The saturation field of a spin-(½, ½, 1) Heisenberg strip with three sites, one triangle and three squares per cell

Each cell n ∈ ℤ has spins aₙ, bₙ and cₙ of lengths ½, ½ and 1 (ħ = 1), and

H = H₀ − h Sᶻ_total, with H₀ = Σₙ [2 aₙ·bₙ − aₙ·cₙ − aₙ·aₙ₊₁ − bₙ·aₙ₊₁ − cₙ·bₙ₊₁ − cₙ·cₙ₊₁].

Bracket h_sat, the least h at which the polarized state is a ground state.

Bounds and percentage ranges are rounded outwards (lower ends down, upper ends up), but values after ≈ are rounded to the nearest. Excesses come from the printed numbers.

The polarized state has ⟨H₀⟩ = 2 × 1/4 − 2 × 1/2 − 2 × 1/4 − 1 = −2 per cell. A magnon (one spin lowered by a step) of momentum k costs an eigenvalue of h + T, where the Hermitian matrix T has

T_aa = 1.5 − cos k, T_bb = 0.5, T_cc = 3 − 2 cos k, T_ab = 1 − 0.5 e^(−ik), T_ac = −0.5√2, T_bc = −0.5√2 e^(−ik).

With u = cos k, det(h + T) = h³ − 3uh² + 5h² + 2u²h − 6.5uh + 4.5h − 2u² + 4u − 2. This is h²(h + 2) at k = 0 and h³ + 8h² + 13h − 8 at k = π. Over all k, the largest root in h occurs at k = π. Below it a magnon lowers the energy, so h_sat ≥ h₁ ≈ 0.47090.

For each spin let ν = s − Sᶻ and β = S⁺/√(2s). Then, summing the quadratic form over sites, H = const + β†(h + T)β + V, with

V = Σₙ [2 ν(aₙ)ν(bₙ) − ν(aₙ)ν(cₙ) − ν(aₙ)ν(aₙ₊₁) − ν(bₙ)ν(aₙ₊₁) − ν(cₙ)ν(bₙ₊₁) − ν(cₙ)ν(cₙ₊₁) + (h + 3) ν(cₙ)(ν(cₙ) − 1)/2].

Magnons attract through ν(aₙ)ν(cₙ), ν(aₙ)ν(aₙ₊₁), ν(bₙ)ν(aₙ₊₁), ν(cₙ)ν(bₙ₊₁) and ν(cₙ)ν(cₙ₊₁), so h₁ might not suffice.

N magnons that change H₀ by E prove h_sat ≥ −E/N. A site named twice is lowered twice. Each row below limits the span from the first magnon to the last, in sites ordered a₁, b₁, c₁, a₂, …, which cramps the larger N.

N | greatest span | states | momentum | mean span | h_sat ≥ | above h₁?
2 | 48 | 145 | 0 | 4.8 | 0.4835 | yes
3 | 24 | 876 | π | 6.3 | 0.5195 | yes
4 | 12 | 862 | 0 | 9.0 | 0.5400 | yes
5 | 8 | 455 | π | 6.5 | 0.0749 | no
6 | 6 | 126 | 0 | 5.7 | −0.4065 | no

The four magnons favour b₁b₂b₃b₄ (7.7%), b₁a₂b₃b₄ (7.7%) and b₁b₂a₃b₄ (7.6%), with the rest spread over other configurations. A matrix-product state of bond dimension 16 has ⟨H₀⟩ ≤ −2.62033 and ⟨Sᶻ⟩ ≥ 1.00000 per cell, which gives h_sat ≥ (−2 + 2.62033)/(2 − 1.00000) ≥ 0.6203.

From above, H is the sum of the translates of

K = 2 a₂·b₂ − a₂·c₂ − a₂·a₃ − b₂·a₃ − c₁·b₂ − c₁·c₂ − h[(1/2) (aᶻ₂ + aᶻ₃ + cᶻ₁ + cᶻ₂) + bᶻ₂],

whose polarized state lies below all its states with 1, 2, 3 and 4 magnons beyond h ≈ 0.946, 0.543, 0.382 and 0.295 respectively (no larger number needs more than the highest of these), so h_sat ≤ 0.946. Longer runs of sites, and added terms that cancel between translates, give these upper bounds:

best cluster tried of each length | equal shares | best terms added | excess over 0.6203 | time
c₁…a₃ | 0.946 | 0.639 | 3.0% | 0.1 s
c₁…b₃ | 0.872 | 0.637 | 2.7% | 0.2 s
c₁…c₃ | 0.657 | 0.6303 | 1.6% | 0.5 s
c₁…a₄ | 0.792 | 0.6266 | 1.0% | 2 s

So 0.6203 ≤ h_sat ≤ 0.6266, which exceeds h₁ by 31.7 to 33.1%. The lower bound comes from the matrix-product state, and the upper from the row c₁…a₄, by separate certificates that are not printed.